Consistent marginals for the spin-½ Ising J₁–J₂ chain with off-diagonal exchange

Each site n ∈ ℤ has a spin Sₙ of length ½ (ħ = 1), and

H = Σₙ [−SˣₙSˣₙ₊₁ − 1.5 SˣₙSˣₙ₊₂ + SᶻₙSˣₙ₊₁ + SˣₙSᶻₙ₊₁].

Bound the ground-state energy per site, e, by requiring a cluster's density matrix to look translation invariant.

Gaps and percentages come from the printed, rounded numbers, unless stated otherwise.

On S₁S₂S₃, sharing each term equally among its copies gives

K = −(1/2) (Sˣ₁Sˣ₂ + Sˣ₂Sˣ₃) − (3/2) Sˣ₁Sˣ₃ + (1/2) (Sᶻ₁Sˣ₂ + Sˣ₁Sᶻ₂ + Sᶻ₂Sˣ₃ + Sˣ₂Sᶻ₃),

whose translates add up to H. The lowest of the 8 levels of K is −0.75723. The lowest is a root of 512λ³ + 192λ² − 168λ − 15. So e ≥ −0.7573 (bounds are verified and rounded outwards). Averaged over translations, the true state has the same reduced density matrix (marginal) on S₁S₂ and S₂S₃, and minimizing ⟨K⟩ under that condition raises the bound to −0.7256. To see what matters, each row below requires one more operator to have the same mean on all its copies in the cluster. Each was picked for its gain and simplicity, from up to 13 tried at that step. Any last rows that gained almost nothing are left out.

operator | copies' means in the previous optimal density matrix | e ≥ | part of the full gain so far
SᶻₙSˣₙ₊₁ | −0.06, −0.17 | −0.7328 | 77%
SᶻₙSˣₙ₊₁ + SˣₙSᶻₙ₊₁ | −0.236, −0.180 | −0.7256 | 100%

The multipliers of these conditions add terms that cancel between translates. Rounded, they give the certificate

K′ = −0.5 Sˣ₁Sˣ₂ − 0.5 Sˣ₂Sˣ₃ − 1.5 Sˣ₁Sˣ₃ + 0.25 (Sᶻ₁Sˣ₂ + Sˣ₁Sᶻ₂) + 0.75 (Sᶻ₂Sˣ₃ + Sˣ₂Sᶻ₃) + 0.5 Sᶻ₁Sˣ₂ − 0.5 Sᶻ₂Sˣ₃.

The lowest of the 8 levels of K′ is −0.725602. The lowest is a root of 512λ³ + 192λ² − 184λ − 39. So e ≥ −0.72561. The last row's −0.7256 uses the multipliers before rounding, in a separate certificate.

On S₁…S₅, equal shares give −0.72306, and equal marginals on S₁…S₄ and S₂…S₅ give −0.71811.

operator | copies' means in the previous optimal density matrix | e ≥ | part of the full gain so far | lost if only this row is dropped (from unrounded values)
SˣₙSˣₙ₊₂ | 0.228, 0.202, 0.228 | −0.71969 | 68% | 63%
SʸₙSʸₙ₊₁ | 0.026, 0.017, 0.017, 0.026 | −0.71942 | 74% | 5%
SʸₙSʸₙ₊₂ | −0.009, −0.018, −0.009 | −0.71928 | 76% | 3%

Rounded, the multipliers of these conditions give

K″ = −0.24 Sˣ₁Sˣ₂ − 0.26 Sˣ₂Sˣ₃ − 0.26 Sˣ₃Sˣ₄ − 0.24 Sˣ₄Sˣ₅ − 0.38 Sˣ₁Sˣ₃ − 0.74 Sˣ₂Sˣ₄ − 0.38 Sˣ₃Sˣ₅ + 0.24 (Sᶻ₁Sˣ₂ + Sˣ₁Sᶻ₂) + 0.26 (Sᶻ₂Sˣ₃ + Sˣ₂Sᶻ₃) + 0.26 (Sᶻ₃Sˣ₄ + Sˣ₃Sᶻ₄) + 0.24 (Sᶻ₄Sˣ₅ + Sˣ₄Sᶻ₅) + 0.02 Sʸ₁Sʸ₂ − 0.02 Sʸ₂Sʸ₃ − 0.02 Sʸ₃Sʸ₄ + 0.02 Sʸ₄Sʸ₅ + 0.02 Sʸ₁Sʸ₃ − 0.04 Sʸ₂Sʸ₄ + 0.02 Sʸ₃Sʸ₅.

The lowest of the 32 levels of K″ is −0.719274. So e ≥ −0.71928. The full −0.71811 uses all the conditions, in a separate certificate.

Matrix-product states of bond dimension χ give e ≤ −0.71739 (χ = 2) and −0.717513 (χ = 4 to 32). The best product state found has −0.712695, so the correlation energy is about 0.004818. The table's three lower bounds impose no condition, equal means for the terms of H, and equal marginals. The gap from the third to −0.717513 is given relative to the correlation energy.

cluster | states | no condition | terms of H | marginals | gap | time
S₁S₂S₃ | 8 | −0.7573 | −0.7573 | −0.7256 | 168% | 0.3 s
S₁…S₄ | 16 | −0.729 | −0.7256 | −0.7256 | 168% | 0.01 s
S₁…S₅ | 32 | −0.72306 | −0.7192 | −0.71811 | 12% | 0.02 s
S₁…S₆ | 64 | −0.7221 | −0.71847 | −0.71811 | 12% | 0.1 s
S₁…S₇ | 128 | −0.7211 | −0.71797 | −0.717571 | 1.2% | 2 s

Hence −0.717571 ≤ e ≤ −0.717513. The lower bound comes from the marginals on S₁…S₇, by a separate certificate that is not printed. On S₁…S₇, operators outside H close 87% of the gap left at −0.71797.

uncertified mean | optimum on 3 spins | on 7 | trial state
SˣₙSˣₙ₊₁ | 0.204 | 0.217 | 0.217
SˣₙSˣₙ₊₂ | 0.216 | 0.219 | 0.219
SᶻₙSˣₙ₊₁ + SˣₙSᶻₙ₊₁ | −0.197 | −0.172 | −0.172
SᶻₙSˣₙ₊₁ | −0.099 | −0.086 | −0.086

The optimum has entropy 1.00 bits on S₁S₂S₃ but 1.06 on S₁S₂, a drop that no translation-invariant state can have. On S₁…S₇ the drop is 0.026 bits.

With coefficient g on O = SᶻₙSˣₙ₊₁ + SˣₙSᶻₙ₊₁, equal marginals within S₁…S₆ and freshly optimized trial states with χ ≤ 16 give:

g | e ≥ | e ≤ | product state | gap | ⟨O⟩ at the optimum | in the trial state
0.25 | −0.631218 | −0.631216 | −0.631189 | too little correlation energy | −0.049 | −0.049
0.5 | −0.649499 | −0.649483 | −0.649073 | 3.9% | −0.096 | −0.096
1 | −0.71811 | −0.717513 | −0.712695 | 12% | −0.175 | −0.172
1.5 | −0.8207 | −0.8171 | −0.8006 | 22% | −0.232 | −0.223
2 | −0.9467 | −0.9370 | −0.9021 | 28% | −0.269 | −0.254